Rydberg blockade on a king's graph with vacancies (14 atoms), at detuning Δ = 1

14 atoms sit on a square grid of spacing 1 (dots are empty):
  .  .  1  2  3
  4  .  5  .  .
  6  7  8  9 10
 11 12  . 13 14
A radius of 1.6 blockades 25 pairs. No such pair may be doubly excited. In units of half the Rabi frequency, H = −Σ σˣᵢ − Δk on the allowed configurations, where k counts excited atoms and Δ = 1. Bound the lowest energy E₀.

Bounds, including those on Hψ/ψ, ⟨k⟩ and the cliques' levels, are rounded outwards (lower ones down, upper ones up). Widths come from the printed bounds.

Keeping the blockade only inside the cliques {1,2,5}, {3}, {4}, {6,7,11,12}, {8}, {9,10,13,14} enlarges the space, which can only lower the energy. Each clique is then a superatom whose drive grows as √size, with lowest level −(1 + √(1 + 4×4))/2 > −2.562, −(1 + √(1 + 4×3))/2 > −2.303 and −(1 + √(1 + 4×1))/2 > −1.619, so E₀ ≥ −2×2.562 − 2.303 − 3×1.619 = −12.284.

Off-diagonal elements are ≤ 0, so E₀ ≥ min Hψ/ψ for any ψ > 0 (Barta). The N(k) configurations with k excitations leave at most F(k) atoms free to be excited. Take ψ = 0.86ᵏ. Then Hψ/ψ (last column) is lowest for an excited set that leaves the most free:
k | N | such a set | its free atoms | F | −k/0.86 − k − 0.86F ≥
0 | 1 | {} | {1…14} | 14 | −12.04
1 | 14 | {3} | {1,4…14} | 12 | −12.49
2 | 66 | {1,3} | {4,6…14} | 10 | −12.93
3 | 127 | {1,3,4} | {8…14} | 7 | −12.51
4 | 94 | {1,3,4,11} | {8,9,10,13,14} | 5 | −12.96
5 | 27 | {1,3,4,8,11} | {10,14} | 2 | −12.54
6 | 2 | {1,3,4,8,10,11} | {} | 0 | −12.98
So this ψ gives E₀ ≥ −12.98. From above, ψ = 0.95ᵏ weights the rows by N×0.9025ᵏ ≈ 1, 12.6, 53.8, 93.4, 62.4, 16.2, 1.08. The unrounded weights give ⟨k⟩ ≥ 3.066, so E₀ ≤ −(1 + 2/0.95)⟨k⟩ ≤ −9.52.

Now let ψ be any function of k. Barta gives E₀ ≥ −12.73 if every ratio r(k) = ψ(k+1)/ψ(k) has F(k)r(k) ≤ 12.73 − k − k/r(k−1). Rounding each down:
  r(0) = 12.73/14 → 0.909
  r(1) = (12.73 − 1 − 1/0.909)/12 → 0.885
  r(2) = (12.73 − 2 − 2/0.885)/10 → 0.847
  r(3) = (12.73 − 3 − 3/0.847)/7 → 0.884
  r(4) = (12.73 − 4 − 4/0.884)/5 → 0.841
  r(5) = (12.73 − 5 − 5/0.841)/2 → 0.892
and finally 12.73 − 6 − 6/0.892 ≈ 0.0035 ≥ 0. This is a tridiagonal eigenproblem with squared off-diagonals (k+1)F(k) = 14, 24, 30, 28, 25, 12. Rayleigh's upper bound replaces F(k) by its mean (k+1)N(k+1)/N(k), giving 14, 2²×66/14 ≈ 18.9, 3²×127/66 ≈ 17.3, 4²×94/127 ≈ 11.8, 5²×27/94 ≈ 7.18, 6²×2/27 ≈ 2.67.

Or each excited atom brings its own factor:
atoms | neighbours | factor | true occupation ≈
3 | 3: {2} | 1.35 | 0.68
1 | 1: {2,5} | 1.21 | 0.61
4 | 4: {6,7} | 1.31 | 0.67
2 | 2: {1,3,5} | 0.39 | 0.02
10, 14 | 10: {9,13,14} | 0.84 | 0.28
11 | 11: {6,7,12} | 1.13 | 0.58
6 | 6: {4,7,11,12} | 0.38 | 0.02
12 | 12: {6,7,8,11} | 0.67 | 0.06
13 | 13: {8,9,10,14} | 0.61 | 0.04
5 | 5: {1,2,7,8,9} | 0.62 | 0.05
8 | 8: {5,7,9,12,13} | 1.19 | 0.48
9 | 9: {5,8,10,13,14} | 0.41 | 0.03
7 | 7: {4,5,6,8,11,12} | 0.31 | 0.004
Of the 331 configurations, none is worse than the first of these three:
  {1,3,4,9,12} excited, none free: −5 − 1/1.21 − 1/1.35 − 1/1.31 − 1/0.41 − 1/0.67 ≥ −11.263
  {3} excited, {1,4…14} free: −1 − 1/1.35 − 1.21 − 1.31 − 0.62 − 0.38 − 0.31 − 1.19 − 0.41 − 2×0.84 − 1.13 − 0.67 − 0.61 ≥ −11.261
  none excited, all free: −1.21 − 0.39 − 1.35 − 1.31 − 0.62 − 0.38 − 0.31 − 1.19 − 0.41 − 2×0.84 − 1.13 − 0.67 − 0.61 ≥ −11.260
So E₀ ≥ −11.263, against −12.98 with one factor.

Barta's and Rayleigh's bounds, each optimized separately, with parameters counted after symmetry and widths relative to the 4.4069 that driving provably gains below −6:
  ψ(k), from the two tridiagonal eigenvalues (6 parameters): [−12.7294, −9.6177], 71%
  a factor per excited atom (13 parameters): [−11.2502, −10.3800], 20%
  × a function of k (18 parameters): [−10.9200, −10.3870], 12%
  × a factor per free atom (26 parameters, 0.1 s): [−10.5006, −10.4052], 2.2%
  × pair factors at distance 2 in the blockade graph (45 parameters, 0.3 s): [−10.4558, −10.4058], 1.1%
  eigenvector (all 331 configurations): [−10.4070, −10.4069]

Elsewhere ψ(k) gives [−3.15, −2.85] at Δ = −4, [−9.32, −7.08] at Δ = 0, [−16.94, −13.66] at Δ = 2 and [−120.61, −120.13] at Δ = 20. For large Δ the ends approach −6Δ − 12/Δ and −6Δ − 2.67/Δ.